Concavity in a coupling for Rydberg atoms with blockade on an open chain of four sites

The bonds ⟨ij⟩ are 1–2, 2–3, 3–4. Each atom is 0 or 1 (excited, at energy δ), and bonded atoms are never both excited. Each allowed flip has amplitude −g. Bound the lowest eigenvalue E(δ) over the whole range given, and at its midpoint the ground-state mean O of dH/dδ, which is the number of excited sites.
  (a) g = 2 on sites 1, 4 and 1 elsewhere; −3 ≤ δ ≤ 3
  (b) g = 1; −5 ≤ δ ≤ 1
  (c) g = 1; −4 ≤ δ ≤ 2
  (d) g = 1; −7 ≤ δ ≤ −1

Bounds are rounded outwards (lower ones down, upper ones up). Percentages come from the rounded numbers as printed.

(a) No off-diagonal element is positive, so by Perron–Frobenius some ground state is nonnegative and has every symmetry. Up to the site permutation (1 4)(2 3), the amplitudes (with their weights) are ψ₁ on 0000 (1), ψ₂ on 1000 (2), ψ₃ on 0100 (2), ψ₄ on 1010 (2), ψ₅ on 1001 (1). The weight w counts the configurations that share an amplitude. H is symmetric for the squared norm Σ wψ², and ⟨H⟩ = Σ wψ(Hψ)/Σ wψ². On the amplitudes, H acts as
  (Hψ)₁ = −4ψ₂ − 2ψ₃
  (Hψ)₂ = −2ψ₁ + δψ₂ − ψ₄ − 2ψ₅
  (Hψ)₃ = −ψ₁ + δψ₃ − 2ψ₄
  (Hψ)₄ = −ψ₂ − 2ψ₃ + 2δψ₄
  (Hψ)₅ = −4ψ₂ + 2δψ₅

For any positive ψ, the lowest level is a weighted average of the entry-by-entry ratios Hψ/ψ, as the overlap of ψ with that nonnegative ground state shows. So the least ratio is a lower bound (Barta). Barta's bound at the two ends:
  at δ = −3, ψ = (19, 33, 13, 25, 56) gives Hψ = (−158, −274, −108, −209, −468) and E ≥ −8.36
  at δ = 3, ψ = (52, 25, 12, 6, 12) gives Hψ = (−124, −59, −28, −13, −28) and E ≥ −31/13 ≥ −2.39
A minimum of linear functions is concave, so in between E lies above the chord through these bounds: E ≥ −5.375 + 0.995δ.

The trial state (10, 9, 4, 4, 8) gives
  E ≤ [−440 − 720 − 144 − 136 − 288 + (162 + 32 + 64 + 128)δ]/(100 + 162 + 32 + 32 + 64) = (−1728 + 386δ)/390,
so −5.375 ≤ E(0) ≤ −4.43. The midpoint's ground state is a trial state at both ends, so E(midpoint ± s) ≤ E(midpoint) ± sO. Thus (−2.39 + 4.43)/3 ≤ O ≤ (−4.43 + 8.36)/3, or 0.680 ≤ O ≤ 1.310. Numerically (uncertified) E(0) ≈ −4.432 and O ≈ 0.992, so the range is 64% of |O|.

(b) Now
  (Hψ)₁ = −2ψ₂ − 2ψ₃
  (Hψ)₂ = −ψ₁ + δψ₂ − ψ₄ − ψ₅
  (Hψ)₃ = −ψ₁ + δψ₃ − ψ₄
  (Hψ)₄ = −ψ₂ − ψ₃ + 2δψ₄
  (Hψ)₅ = −2ψ₂ + 2δψ₅

Barta's bound at the two ends:
  at δ = −5, ψ = (5, 18, 8, 40, 56) gives Hψ = (−52, −191, −85, −426, −596) and E ≥ −10.65
  at δ = 1, ψ = (44, 23, 19, 11, 12) gives Hψ = (−84, −44, −36, −20, −22) and E ≥ −44/23 ≥ −1.92
The chord gives E ≥ −3.375 + 1.455δ.

The trial state (5, 9, 5, 11, 14) gives
  E ≤ [−140 − 540 − 160 − 308 − 252 + (162 + 50 + 484 + 392)δ]/(25 + 162 + 50 + 242 + 196) = (−1400 + 1088δ)/675,
so −6.285 ≤ E(−2) ≤ −5.29. The ends then give (−1.92 + 5.29)/3 ≤ O ≤ (−5.29 + 10.65)/3, or 1.123 ≤ O ≤ 1.787. Numerically E(−2) ≈ −5.299 and O ≈ 1.598, so the range is 42% of |O|.

(c) Now
  (Hψ)₁ = −2ψ₂ − 2ψ₃
  (Hψ)₂ = −ψ₁ + δψ₂ − ψ₄ − ψ₅
  (Hψ)₃ = −ψ₁ + δψ₃ − ψ₄
  (Hψ)₄ = −ψ₂ − ψ₃ + 2δψ₄
  (Hψ)₅ = −2ψ₂ + 2δψ₅

Barta's bound at the two ends:
  at δ = −4, ψ = (6, 17, 8, 32, 43) gives Hψ = (−50, −149, −70, −281, −378) and E ≥ −378/43 ≥ −8.80
  at δ = 2, ψ = (45, 17, 15, 6, 7) gives Hψ = (−64, −24, −21, −8, −6) and E ≥ −64/45 ≥ −1.43
The chord gives E ≥ −3.888 + 1.228δ, with its left end kept and its slope rounded down.

The trial state (7, 8, 5, 7, 9) gives
  E ≤ [−182 − 368 − 140 − 182 − 144 + (128 + 50 + 196 + 162)δ]/(49 + 128 + 50 + 98 + 81) = (−1016 + 536δ)/406,
so −5.116 ≤ E(−1) ≤ −3.82. The ends then give (−1.43 + 3.82)/3 ≤ O ≤ (−3.82 + 8.8)/3, or 0.796 ≤ O ≤ 1.660. Numerically E(−1) ≈ −3.824 and O ≈ 1.330, so the range is 65% of |O|.

(d) Now
  (Hψ)₁ = −2ψ₂ − 2ψ₃
  (Hψ)₂ = −ψ₁ + δψ₂ − ψ₄ − ψ₅
  (Hψ)₃ = −ψ₁ + δψ₃ − ψ₄
  (Hψ)₄ = −ψ₂ − ψ₃ + 2δψ₄
  (Hψ)₅ = −2ψ₂ + 2δψ₅

Barta's bound at the two ends:
  at δ = −7, ψ = (2, 9, 4, 27, 38) gives Hψ = (−26, −130, −57, −391, −550) and E ≥ −391/27 ≥ −14.49
  at δ = −1, ψ = (44, 52, 32, 46, 57) gives Hψ = (−168, −199, −122, −176, −218) and E ≥ −199/52 ≥ −3.83
The chord gives E ≥ −2.058 + 1.776δ, with its left end kept and its slope rounded down.

The trial state (2, 6, 3, 11, 15) gives
  E ≤ [−36 − 336 − 78 − 198 − 180 + (72 + 18 + 484 + 450)δ]/(4 + 72 + 18 + 242 + 225) = (−828 + 1024δ)/561,
so −9.162 ≤ E(−4) ≤ −8.77. The ends then give (−3.83 + 8.77)/3 ≤ O ≤ (−8.77 + 14.49)/3, or 1.646 ≤ O ≤ 1.907. Numerically E(−4) ≈ −8.779 and O ≈ 1.836, so the range is 14% of |O|.